A bulk donor with Weyl spin–orbit coupling, in a Zeeman field

In effective atomic units, H = ½p² + σ·p − 0.2σ_z − 1/r, with Pauli matrices σ. Enclose E, the lowest level with J_z = L_z + σ_z/2 = −3/2, in the 3D continuum.

Bounds are rounded outwards (lower ones down, upper ones up). Gaps and percentages come from the printed numbers.

Without the attraction, H₀ has the lowest band ½p² − √(p_x² + p_y² + (p_z − 0.2)²). At its minimum the spin lies along the field, and the energy is E₀ = −1²/2 − 0.2 = −0.7.

Absorbing the coupling into a matrix gauge field costs at most (1 + 1 + 1)/2, so the diamagnetic inequality gives E ≥ −0.5 − 1.5 − 0.2 = −2.2. Giving 0.165p² to the attraction puts its lowest level in this sector, n = 2, at −0.125/0.33. Then the band of H₀ − 0.165p² starts at −1²/1.34 − 0.2 = −317/335. Together, E ≥ −1.3251. From above, the trial function r e^(−λr) with nℓ, m, spin = 2p, −1, ↓ has ⟨H⟩ = 0.5λ² − 0.5λ + 0.2, and λ = 0.5 gives E ≤ 0.075.

To prove E ≥ ε, show that H − ε has no negative eigenvalue. For a share t of the kinetic energy, write H − ε = [t(p² + λ²)/2 − 1/r] + W. The bracket is diagonal in the Sturmians, which are Coulomb functions with the common exponent λ and ⟨1/r⟩ = 1, here times i^ℓ. Its entries are tλn − 1, with n = radial nodes + ℓ + 1, so only the first few are negative. If W ≥ 0, then W ≥ WP(PWP)⁻¹PW for any projector P (Aronszajn), and with P on a few Sturmians that leaves a finite matrix. For one function φ, with w = ⟨s, Wφ⟩ on each Sturmian s, the determinant changes sign, so that one negative eigenvalue is lifted, if ⟨φ, Wφ⟩ + Σw²/(tλn − 1) < 0. Sturmians left out of a table have w = 0.

Take t = 0.31, λ = 1.3 and ε = −1.19. Then the band of H₀ − 0.155p² starts at −1²/1.38 − 0.2 = −319/345. That is at least ε + tλ²/2 = −0.92805, so W ≥ 0. For the single Sturmian φ with nℓ, m, spin = 2p, −1, ↓,
  Wφ = [1.794/r + 0.345 + σ·p − 0.2σ_z]φ.
The table has each operator's element between s and φ at λ = 1. By scaling, w is their sum with the weights 0.345/1.3 ≈ 0.26538, 1 and −0.2/1.3 ≈ −0.15385, plus 1.794 for s = φ.
s (nℓ, m, spin) | overlap | σ·p | σ_z | w | tλn − 1 | w²/(tλn − 1)
2p, −1, ↓ | 2 | 0 | −2 | 2.632 | −0.194 | −35.71
3p, −1, ↓ | −1 | 0 | 1 | −0.4192 | 0.209 | 0.8408
3d, −1, ↓ | 0 | −1 | 0 | −1.000 | 0.209 | 4.785
3d, −2, ↑ | 0 | 2 | 0 | 2.000 | 0.209 | 19.14
The last column and ⟨φ, Wφ⟩ = 2.632 add up to −8.3 < 0. That lifts the bracket's only negative entry, so E ≥ −1.19.

Now P takes all Sturmians with n ≤ N. The upper bound is Rayleigh–Ritz's in the same shells, with its own λ, and both are checked in interval arithmetic.
N | functions | λ | t | lower | upper | gap/binding | seconds, given λ
2 | 1 | 1.4 | 0.28 | −1.20 | 0.1 | 5.4 | 0.009
3 | 4 | 1.4 | 0.23 | −1.08 | −0.856 | 0.92 | 0.01
4 | 9 | 1.4 | 0.19 | −1.004 | −0.912 | 0.38 | 0.01
6 | 25 | 1.4 | 0.159 | −0.9508 | −0.9390 | 0.049 | 0.01
8 | 49 | 1.2 | 0.18 | −0.94291 | −0.94186 | 0.0043 | 0.01
11 | 100 | 1.2 | 0.18 | −0.942192 | −0.9421683 | 9.8e-5 | 0.02
15 | 196 | 1.2 | 0.18 | −0.94217668 | −0.94217652 | 6.6e-7 | 0.04
λ and t are only roughly tuned in each row, so a row can do worse than an earlier bound. The binding energy obeys 0.24217652 ≤ E₀ − E ≤ 0.24217668, and relative gaps use its lower end. The earlier lower bounds fall short of the best upper one by 519% (diamagnetic inequality), 158% (shared kinetic energy) and 102% (one-function projection).

Perturbation theory from −1/8 adds 0.2 at first order, and −2.5 (ℓ = 2) at second order. Its total, −2.43, is below the best lower bound by 614% of the binding energy.

Keeping only the lowest angular momenta, at N = 11 and the same λ, with t searched afresh:
max ℓ | its weight in ψ at N = 15 (uncertified) | lower | upper
1 | 0.3023 | −1.19 | 0.1
2 | 0.5046 | −1.05 | −0.899
3 | 0.1607 | −0.970 | −0.9346
4 | 0.0284 | −0.9452 | −0.9410
5 | 0.0036 | −0.94241 | −0.94203

The best Ritz function's moments (uncertified), with the first trial's in brackets, are ⟨1/r⟩ ≈ 0.465 (0.250), ⟨r⟩ ≈ 2.58 (5.00), ⟨σ·p⟩ ≈ −1.27 (0) and ⟨σ_z⟩ ≈ 0.377 (−1.00).

Other levels, bounded the same way:
sector | level | lower | upper | level − E ≥ | ≤
J_z = 1/2 | 1 | −1.53204 | −1.53203 | −0.58987 | −0.58985
J_z = −1/2 | 1 | −1.34059 | −1.34058 | −0.39842 | −0.39840
J_z = 3/2 | 1 | −1.02668 | −1.02666 | −0.08451 | −0.08448

The sector's lowest level of H + gσ_z is concave in g, and its slope is the mean ⟨σ_z⟩. So the chords between lower bounds at ±g and E ≤ −0.94217652 enclose that mean.
g | lower at g | lower at −g | mean ≥ | ≤
0.06 | −0.92517147 | −0.96973737 | 0.28 | 0.46
0.006 | −0.93996767 | −0.94449200 | 0.368 | 0.386
0.0006 | −0.94195096 | −0.94240346 | 0.3759 | 0.3783